Two-mode Rabi model: which of two sectors lies lower

A doublet (σz = ±1, σ₊ = σ₋† = |↑⟩⟨↓|) couples to untruncated oscillators a and b. In units of a's quantum,
H = a†a + 1.5b†b + 1.5σz + 0.25(ab + a†b†)(σ₊ + σ₋).
E₁ is the lowest energy among the states that H connects to |0,1,↓⟩ (no quanta in a, one in b), and E₂ the same for |1,0,↓⟩. Enclose E₂ − E₁.

Bounds are rounded outwards (lower ones down, upper ones up), and pivots are rounded down. Gaps come from the printed numbers.

First sector. abσ₊ annihilates |0,1,↓⟩, and a†b†σ₊ and a†b†σ₋ alternately generate |0,1,↓⟩, |1,2,↑⟩, |2,3,↓⟩, |3,4,↑⟩, |4,5,↓⟩, …. In this chain d(n) = ⟨n|H|n⟩ and β(n) = ⟨n−1|H|n⟩², counting sites from 0.
|2j,2j+1,↓⟩: d(2j) = 2j + 1.5(2j+1) − 1.5 = 5j, β(2j) = 0.0625(2j+1)(2j).
|2j+1,2j+2,↑⟩: d(2j+1) = (2j+1) + 1.5(2j+2) + 1.5 = 5j + 5.5, β(2j+1) = 0.0625(2j+2)(2j+1).
Thus d = 0, 5.5, 5, 10.5, 10, 15.5, 15, 20.5, … and β = 0, 0.125, 0.375, 0.75, 1.25, 1.875, 2.625, 3.5, ….

Second sector. abσ₊ annihilates |1,0,↓⟩, and a†b†σ₊ and a†b†σ₋ alternately generate |1,0,↓⟩, |2,1,↑⟩, |3,2,↓⟩, |4,3,↑⟩, |5,4,↓⟩, ….
|2j+1,2j,↓⟩: d(2j) = (2j+1) + 1.5(2j) − 1.5 = 5j − 0.5, β(2j) = 0.0625(2j+1)(2j).
|2j+2,2j+1,↑⟩: d(2j+1) = (2j+2) + 1.5(2j+1) + 1.5 = 5j + 5, β(2j+1) = 0.0625(2j+2)(2j+1).
Thus d = −0.5, 5, 4.5, 10, 9.5, 15, 14.5, 20, … and β = 0, 0.125, 0.375, 0.75, 1.25, 1.875, 2.625, 3.5, ….

In the second sector, ψ = (20, −1) has Σψ² = 401 and Σdψ² = −200 + 5 = −195, and the links subtract 2(20√0.125) ≥ 14.14, so ⟨H⟩ ≤ (−195 − 14.14)/401 ≤ −0.521. For any weight q > 0, a link can lower the energy by at most qψ(n)² + (β/q)ψ(n−1)², by a completed square. So H ≥ diag R, with R(n) = d(n) − q(n) − β(n+1)/q(n+1) and q(0) = 0. In the first sector, q(2j) = 1.25(2j+1) and q(2j+1) = 1.25(2j+2) give, for n ≥ 1,
R(2j) = 5j − 1.25(2j+1) − 0.05(2j+1) = 2.4j − 1.3,
R(2j+1) = 5j + 5.5 − 1.25(2j+2) − 0.05(2j+2) = 2.4j + 2.9.
Beyond site 3, R(n) ≥ R(4) = 3.5 ≥ x = −0.024, so there the pivots of H − x, eliminated inwards by p(n) = d(n) − x − β(n+1)/p(n+1), are at least q(n). From q(4) = 6.25, rounding down:
p(3): 10.524 − 1.25/6.25 → 10.324
p(2): 5.024 − 0.75/10.324 → 4.951
p(1): 5.524 − 0.375/4.951 → 5.448
p(0): 0.024 − 0.125/5.448 → 0.001
All are positive, so E₁ ≥ −0.024 > −0.521 ≥ E₂.

Conversely, for E₁, ψ = (20, −1) has Σψ² = 401 and Σdψ² = 5.5 = 5.5, and the links subtract 2(20√0.125) ≥ 14.14, so ⟨H⟩ ≤ (5.5 − 14.14)/401 ≤ −0.021. For E₂, q(2j) = 1.25(2j+1) and q(2j+1) = 1.25(2j+2) give, for n ≥ 1,
R(2j) = 5j − 0.5 − 1.25(2j+1) − 0.05(2j+1) = 2.4j − 1.8,
R(2j+1) = 5j + 5 − 1.25(2j+2) − 0.05(2j+2) = 2.4j + 2.4.
Beyond site 3, R(n) ≥ R(4) = 3 ≥ x = −0.524, and from q(4) = 6.25:
p(3): 10.524 − 1.25/6.25 → 10.324
p(2): 5.024 − 0.75/10.324 → 4.951
p(1): 5.524 − 0.375/4.951 → 5.448
p(0): 0.024 − 0.125/5.448 → 0.001
Hence 0.497 ≤ E₁ − E₂ ≤ −0.021 + 0.524 = 0.503.

With more digits, and the two gaps' sum relative to the splitting of about 0.500:
last site kept | E₁ | E₂ | both gaps/splitting | decided | time
1 | [−0.02305, −0.02263] | [−0.52305, −0.52263] | 0.0017 | yes | 6 ms
2 | [−0.0229527, −0.0229429] | [−0.5229527, −0.5229429] | 3.9e-5 | yes | 6 ms
3 | [−0.022947593, −0.022947503] | [−0.522947593, −0.522947503] | 3.6e-7 | yes | 6 ms
So −0.50000009 ≤ E₂ − E₁ ≤ −0.49999991 from the last row, against −0.5 without the coupling. The last row's upper states have ⟨a†a⟩ ≈ 0.00432, ⟨b†b⟩ ≈ 1.00 and ⟨σz⟩ ≈ −0.992, against ⟨a†a⟩ ≈ 1.00, ⟨b†b⟩ ≈ 0.00432 and ⟨σz⟩ ≈ −0.992 (uncertified).

With the couplings scaled by 0.25, 0.5, 0.75, 1.25, 1.5 or 2, E₂ − E₁ stays in [−0.5000001, −0.4999999].